H in a magnetic field of 1.5 and in a cavity of radius 4, odd in z: a lower bound from the local energy, built term by term

An electron moves at distance r from a charge 1 fixed at the origin, and at distance ρ from the z axis. A magnetic field of strength 1.5 is parallel to z. In the symmetric gauge, and with spin left out, it adds 1.5²/8 times the squared distance from the axis. A hard wall confines it to r ≤ 4. E is the lowest level with angular momentum 0 about the z axis that is odd in z. In atomic units
  H = −∇²/2 + V, with V = 9ρ²/32 − 1/r.
A large variational calculation gives E ≈ 0.561057 (computed). The task is to prove a lower bound without a basis set.

The configurations are 0 ≤ ρ ≤ r ≤ 4. The lowest state is unique and has no nodes beyond those that its symmetry forces, so it is χ times a function of r and ρ, where χ = z. As ∇²χ = 0, ∇²(χf) = χΔf, where Δf = ∇²f + 2∇χ·∇f/χ. Then
  |∇r|² = 1, |∇ρ|² = 1, ∇r·∇ρ = ρ/r, Δr = 4/r, Δρ = 1/ρ.

The local energy of φ = χ exp(−S) is
  W = Hφ/φ = V + ΔS/2 − |∇S|²/2.
For any state ψ of this form, integration by parts gives ⟨ψ|H − W|ψ⟩ = ∫|∇ψ − ψ∇φ/φ|²/2 ≥ 0, so E ≥ inf W (Barta's inequality). Here S must be finite inside the region. It may have cusps, but no kink across a surface, which would add a delta function to W. W is concave in the coefficients of S, so optimizing them is a convex problem with one constraint for each configuration, and only a few constraints are active. Adding a multiple of f to S changes W at the rate Δf/2 − ∇S·∇f. It can raise the best bound by at most its coefficient times the sum of these rates, weighted by the active constraints' Lagrange multipliers. Limits are for ε → 0⁺. Where W diverges, the constraint is that its leading coefficient is not negative, and the rates are those of that coefficient. The rates use the printed coefficients. Multipliers and optimized values are only computed. The multipliers add up to 1, apart from those where W diverges, and negligible ones are left out. “Proved” means that W ≥ the bound, with its denominators cleared, was verified rigorously for all configurations by Bernstein subdivision. Proved bounds are rounded down, and the gaps and their percentages come from the bounds and E as printed.

Start with S = αr + β ln(16 − r²), for which
  W = (2α − 1)/r + 9ρ²/32 − 5β/(16 − r²) − 2βr²/(16 − r²)² − (α − 2βr/(16 − r²))²/2.
With β = −1 and α = 0.5, E ≥ 0.12 is proved, which leaves a gap of 0.44 to the computed E.
At the optimum, the active constraints are:
  (1) r = 2.2, ρ = 0 (along the axis): multiplier 1
  (2) r = 4 − ε, ρ = 0 (at the wall, along the axis): ε²W → −β²/2 − β/2, multiplier 0.34
Constraint (1) lies on ρ = 0, where
  W = (2α − 1)/r − 5β/(16 − r²) − 2βr²/(16 − r²)² − (α − 2βr/(16 − r²))²/2.

Each new term comes from a scan of simple ones, with constants sized from the variational wave function. Every candidate in turn is added, with all the coefficients roughly optimized, and one is picked by how much of the gap it closes, with a penalty for a long Δf. The other candidates shown are sampled afterwards, favouring those that gain, but leaving out any that beat it or nearly tie. Pairs of the candidates shown are tried too, though some may be skipped. A pair is kept only if it looks clearly better than those tried that include the term picked and have no tiny coefficient. The search also tries dropping a term that it added earlier, or changing any constant in it. These tries are reported only when they are adopted.

Round 1. About 60 candidates are tried for a term γf, including these:
  f = ln(3 + ρ), Δf = 1/(ρ(3 + ρ)) − 1/(3 + ρ)². It makes εW → γ/6 at r = 2, ρ = ε, so γ ≥ 0.
  f = rρ²/(5 + r²), Δf = 4r/(5 + r²) + 8ρ²/(r(5 + r²)) − 22rρ²/(5 + r²)² + 8r³ρ²/(5 + r²)³.
  f = ρ²/(10 + r²), Δf = 4/(10 + r²) − 18ρ²/(10 + r²)² + 8r²ρ²/(10 + r²)³.
  f = ln(3 + ρ²), Δf = 12/(3 + ρ²)².
  f = ρ⁶/r⁵, Δf = 36ρ⁴/r⁵ − 50ρ⁶/r⁷.
  f = ρ²/r, Δf = 4/r − 6ρ²/r³.
  f = ρ²/(5 + r), Δf = 4/(5 + r) − 8ρ²/(r(5 + r)²) + 2ρ²/(5 + r)³.
With all the coefficients optimized again:
  f | rates at (1), (2) | weighted sum | best γ | bound
  ln(3 + ρ) | +∞, +∞ | +∞ | 0.96 | 0.30
  rρ²/(5 + r²) | 0.45, 0 | 0.45 | 0.92 | 0.50
  ρ²/(10 + r²) | 0.13, 0 | 0.13 | 2.2 | 0.38
  ln(3 + ρ²) | 0.67, 0 | 0.67 | 0.63 | 0.45
  ρ⁶/r⁵ | 0, 0 | 0 | no gain (meaning under about 1% of what is left to gain)
  ρ²/r | 0.91, 0 | 0.91 | 0.16 | 0.19
  ρ²/(5 + r) | 0.28, 0 | 0.28 | 1.3 | 0.43
Keep rρ²/(5 + r²), so that S = αr + β ln(16 − r²) + γrρ²/(5 + r²).
With γ = 0.924, β = −0.83 and α = 0.574, E ≥ 0.503 is proved, which leaves a gap of 0.058.
At the optimum, the active constraints are:
  (1) r = 2.67, ρ = 0 (along the axis): multiplier 0.544
  (2) r = 1.95, ρ = 1.95 (perpendicular to the axis): multiplier 0.23
  (3) r = 0.86, ρ = 0 (along the axis): multiplier 0.22
  (4) r = 3.83, ρ = 3.83 (perpendicular to the axis): multiplier 0.006
Constraint (2) lies on r = ρ, where
  W = (2α − 1)/ρ + 9ρ²/32 − 5β/(16 − ρ²) − 2βρ²/(16 − ρ²)² + 6γρ/(5 + ρ²) − 11γρ³/(5 + ρ²)² + 4γρ⁵/(5 + ρ²)³ − (α − 2βρ/(16 − ρ²) + 3γρ²/(5 + ρ²) − 2γρ⁴/(5 + ρ²)²)²/2.

Round 2. About 60 candidates are tried for a term δf, including these:
  f = ρ⁴/(5 + r), Δf = 16ρ²/(5 + r) − 12ρ⁴/(r(5 + r)²) + 2ρ⁴/(5 + r)³.
  f = ρ, Δf = 1/ρ. It makes εW → δ/2 at r = 2, ρ = ε, so δ ≥ 0.
  f = r²/(10 + r²), Δf = 20(50 + r²)/(10 + r²)³.
  f = ρ³/r, Δf = 9ρ/r − 8ρ³/r³.
  f = ρ²/r.
With all the coefficients optimized again:
  f | rates at (1), (2), (3), (4) | weighted sum | best δ | bound
  ρ⁴/(5 + r) | 0, −3.2, 0, −140 | −1.6 | −0.013 | 0.518
  ρ | +∞, −1.4, +∞, −6.3 | +∞ | 0.015 | 0.515
  r²/(10 + r²) | −0.082, −0.14, 0.31, −0.76 | −0.013 | −0.33 | 0.507
  ρ³/r | 0, −6.1, 0, −48 | −1.7 | −0.0072 | 0.514
  ρ²/r | 0.75, −2.2, 2.3, −6.7 | 0.37 | 0.034 | 0.514
Keep ρ⁴/(5 + r), so that S = αr + β ln(16 − r²) + γrρ²/(5 + r²) + δρ⁴/(5 + r).
With δ = −0.013, γ = 0.935, β = −0.92 and α = 0.57, E ≥ 0.516 is proved, which leaves a gap of 0.045.
At the optimum, the active constraints are:
  (1) r = 2.18, ρ = 1.24 (at 35° to the axis): multiplier 0.618
  (2) r = 2.77, ρ = 0.44 (at 9° to the axis): multiplier 0.21
  (3) r = 0.8, ρ = 0 (along the axis): multiplier 0.17
  (4) r = 3.88, ρ = 3.69 (at 72° to the axis): multiplier 0.002

Round 3. About 60 candidates are tried for a term ηf, including these:
  f = r²/(10 + r²).
  f = ρ²/(0.5 + r)², Δf = 4/(0.5 + r)² − 16ρ²/(r(0.5 + r)³) + 6ρ²/(0.5 + r)⁴.
  f = r²/(2 + r), Δf = 10/(2 + r) − 8r/(2 + r)² + 2r²/(2 + r)³.
  f = ρ. It makes εW → η/2 at r = 2, ρ = ε, so η ≥ 0.
  f = ρ⁴/(5 + r)⁴, Δf = 16ρ²/(5 + r)⁴ − 48ρ⁴/(r(5 + r)⁵) + 20ρ⁴/(5 + r)⁶.
With all the coefficients optimized again:
  f | rates at (1), (2), (3), (4) | weighted sum | best η | bound
  r²/(10 + r²) | −0.073, −0.11, 0.33, −1.0 | −0.014 | −0.47 | 0.521
  ρ²/(0.5 + r)² | −0.088, 0.16, 1.2, −0.53 | 0.18 | 0.076 | 0.526
  r²/(2 + r) | −0.177, −0.363, 1.08, −7.33 | −0.017 | no gain
  ρ | −0.63, 0.77, +∞, −8.4 | +∞ | 0.0052 | 0.520
  ρ⁴/(5 + r)⁴ | 0.0011, 0.00039, 0, −0.16 | 0.00044 | no gain
Keep ρ²/(0.5 + r)², so that S = αr + β ln(16 − r²) + γrρ²/(5 + r²) + δρ⁴/(5 + r) + ηρ²/(0.5 + r)².
With η = 0.08, δ = −0.01, γ = 0.883, β = −0.93 and α = 0.53, E ≥ 0.525 is proved, which leaves a gap of 0.036.

So far, S = 0.53r − 0.93 ln(16 − r²) + 0.883rρ²/(5 + r²) − 0.01ρ⁴/(5 + r) + 0.08ρ²/(0.5 + r)²
gives E ≥ 0.525. The gap is 8.2% of the first one. Optimized, all the terms give 0.526, and leaving out one that was added earlier would give:
  without rρ²/(5 + r²): 0.15
  without ρ⁴/(5 + r): 0.516

The search went further. Those steps are left out, as each gained little or was not proved, but they did lead to a better bound. The best one proved is E ≥ 0.53, which leaves a gap of 0.031, and comes from
  S = 0.607r − 0.95 ln(16 − r²) + 0.888rρ²/(5 + r²) − 0.02ρ⁴/(5 + r) + 0.1ρ²/(0.5 + r)² − 0.3r²/(5 + r²).